An expectation value from energy bounds for a quadratic-plus-quartic potential on the line

(a) A particle on the line has H = −d²/dx² + V with V = 4x⁴ − x²/2 (ħ²/2m = 1). E₀ is its lowest energy. Enclose ⟨x²⟩₀, the average in the eigenstate of energy E₀.
(b) As in (a), with V = 4x⁴ − x².
(c) As in (a), with V = 4x⁴ − 4x².

Bounds are rounded outwards (lower ones down, upper ones up). Gaps and percentages come from the rounded numbers as printed.

(a) The ground state has no node, so work among even states. By symmetry all formulas are written for x > 0.

If H + λO ≥ e, then E₀ + λ⟨O⟩₀ ≥ e. With an upper bound on E₀, each sign of λ bounds ⟨O⟩₀ from one side. Here O = x². Take ψ = (1 + 21x²/20)φ with φ = e^(−7x²/4), so that ψ′/φ = −147x³/40 − 7x/5. Averaging over the normalized φ², ⟨xⁿ⁺²⟩/⟨xⁿ⟩ = (n + 1)/7, so ⟨x²⟩ = 1/7, ⟨x⁴⟩ = 3/49, ⟨x⁶⟩ = 15/343 and ⟨x⁸⟩ = 15/343. Then
  norm = ⟨441x⁴/400 + 21x²/10 + 1⟩ = 27/400 + 3/10 + 1 = 547/400
  kinetic = ⟨21609x⁶/1600 + 1029x⁴/100 + 49x²/25⟩ = 189/320 + 63/100 + 7/25 = 2401/1600
  potential = ⟨441x⁸/100 + 6279x⁶/800 + 59x⁴/20 − x²/2⟩ = 27/140 + 2691/7840 + 177/980 − 1/14 = 5059/7840
and E₀ ≤ (2401/1600 + 5059/7840)/(547/400) < 1.5693. That decimal is used below.

For real W(x), integrating ‖ψ′ + Wψ‖² by parts gives H = A†A + U, with A = d/dx + W and U = V + W′ − W² (W(0) = 0 leaves no boundary term). As A†A ≥ 0, H ≥ inf U, and a number lies under U if the difference can be written with no negative term.

With λ = 4, V becomes 4x⁴ + 7x²/2. For W = x²/2 + 9x/4,
  W′ = x + 9/4 and W² = x⁴/4 + 9x³/4 + 81x²/16
  U = 15x⁴/4 − 9x³/4 − 25x²/16 + x + 9/4
  U − 9/4 = 15x⁴/4 − 9x³/4 − 25x²/16 + x = x(x − 2/3)²(15x/4 + 7/4) + x(x − 43/96)² + 199x/9216 ≥ 0
so H + 4O ≥ 9/4 = 2.25. Hence ⟨O⟩₀ ≥ (9/4 − 1.5693)/4 = 6807/40000 > 0.170.

With λ = −4, V becomes 4x⁴ − 9x²/2. For W = 3x²/2,
  W′ = 3x and W² = 9x⁴/4
  U = 7x⁴/4 − 9x²/2 + 3x
  U = x(x − 1)²(7x/4 + 5/2) + x(x − 5/8)² + 7x/64 ≥ 0
so H − 4O ≥ 0. Hence ⟨O⟩₀ ≤ (−1.5693)/(−4) = 15693/40000 < 0.393.

So 0.170 ≤ ⟨x²⟩₀ ≤ 0.393, a gap of 73% of the observable's standard deviation (0.307). Numerically (uncertified) ⟨x²⟩₀ ≈ 0.2371. On the same scale the lower bound misses it by 22%, and the upper by 51%.

(b) Take ψ = (1 + 7x²/6)φ with φ = e^(−7x²/4), so that ψ′/φ = −49x³/12 − 7x/6. Averaging over the normalized φ², ⟨xⁿ⁺²⟩/⟨xⁿ⟩ = (n + 1)/7, so ⟨x²⟩ = 1/7, ⟨x⁴⟩ = 3/49, ⟨x⁶⟩ = 15/343 and ⟨x⁸⟩ = 15/343. Then
  norm = ⟨49x⁴/36 + 7x²/3 + 1⟩ = 1/12 + 1/3 + 1 = 17/12
  kinetic = ⟨2401x⁶/144 + 343x⁴/36 + 49x²/36⟩ = 35/48 + 7/12 + 7/36 = 217/144
  potential = ⟨49x⁸/9 + 287x⁶/36 + 5x⁴/3 − x²⟩ = 5/21 + 205/588 + 5/49 − 1/7 = 107/196
and E₀ ≤ (217/144 + 107/196)/(17/12) = 14485/9996 < 1.4491. That decimal is used below.

With λ = 4, V becomes 4x⁴ + 3x². For W = x²/2 + 13x/6,
  W′ = x + 13/6 and W² = x⁴/4 + 13x³/6 + 169x²/36
  U = 15x⁴/4 − 13x³/6 − 61x²/36 + x + 13/6
  U − 13/6 = 15x⁴/4 − 13x³/6 − 61x²/36 + x = x(x − 2/3)²(15x/4 + 47/96) + (75/32)x(x − 26/45)² ≥ 0
so H + 4O ≥ 13/6 > 2.166. Hence ⟨O⟩₀ ≥ (13/6 − 1.4491)/4 > 0.179.

With λ = −4, V becomes 4x⁴ − 5x². For W = 3x²/2,
  W′ = 3x and W² = 9x⁴/4
  U = 7x⁴/4 − 5x² + 3x
  U + 1/4 = 7x⁴/4 − 5x² + 3x + 1/4 = (x − 1)²(7x²/4 + 7x/2 + 1/4) ≥ 0
so H − 4O ≥ −1/4 = −0.25. Hence ⟨O⟩₀ ≤ (−1/4 − 1.4491)/(−4) = 16991/40000 < 0.425.

So 0.179 ≤ ⟨x²⟩₀ ≤ 0.425, a gap of 78% of the observable's standard deviation (0.317). Numerically (uncertified) ⟨x²⟩₀ ≈ 0.2470. On the same scale the lower bound misses it by 21%, and the upper by 56%.

(c) Take ψ = (1 + 3x²/2)φ with φ = e^(−3x²/2), so that ψ′/φ = −9x³/2. Averaging over the normalized φ², ⟨xⁿ⁺²⟩/⟨xⁿ⟩ = (n + 1)/6, so ⟨x²⟩ = 1/6, ⟨x⁴⟩ = 1/12, ⟨x⁶⟩ = 5/72 and ⟨x⁸⟩ = 35/432. Then
  norm = ⟨9x⁴/4 + 3x² + 1⟩ = 3/16 + 1/2 + 1 = 27/16
  kinetic = ⟨81x⁶/4⟩ = 45/32
  potential = ⟨9x⁸ + 3x⁶ − 8x⁴ − 4x²⟩ = 35/48 + 5/24 − 2/3 − 2/3 = −19/48
and E₀ ≤ (45/32 − 19/48)/(27/16) = 97/162 < 0.599.

With λ = 3, V becomes 4x⁴ − x². For W = x² + 6x/5,
  W′ = 2x + 6/5 and W² = x⁴ + 12x³/5 + 36x²/25
  U = 3x⁴ − 12x³/5 − 61x²/25 + 2x + 6/5
  U − 6/5 = 3x⁴ − 12x³/5 − 61x²/25 + 2x = 3x²(x − 4/5)² + (12/5)x(x − 109/120)² + 119x/6000 ≥ 0
so H + 3O ≥ 6/5 = 1.2. Hence ⟨O⟩₀ ≥ (6/5 − 97/162)/3 = 487/2430 > 0.200.

With λ = −3, V becomes 4x⁴ − 7x². For W = 2x² − x,
  W′ = 4x − 1 and W² = 4x⁴ − 4x³ + x²
  U = 4x³ − 8x² + 4x − 1
  U + 1 = 4x³ − 8x² + 4x = 4x(x − 1)² ≥ 0
so H − 3O ≥ −1. Hence ⟨O⟩₀ ≤ (−1 − 97/162)/(−3) = 259/486 < 0.533.

So 0.200 ≤ ⟨x²⟩₀ ≤ 0.533, a gap of 83% of the observable's standard deviation (0.400). Numerically (uncertified) ⟨x²⟩₀ ≈ 0.3337. On the same scale the lower bound misses it by 33%, and the upper by 50%.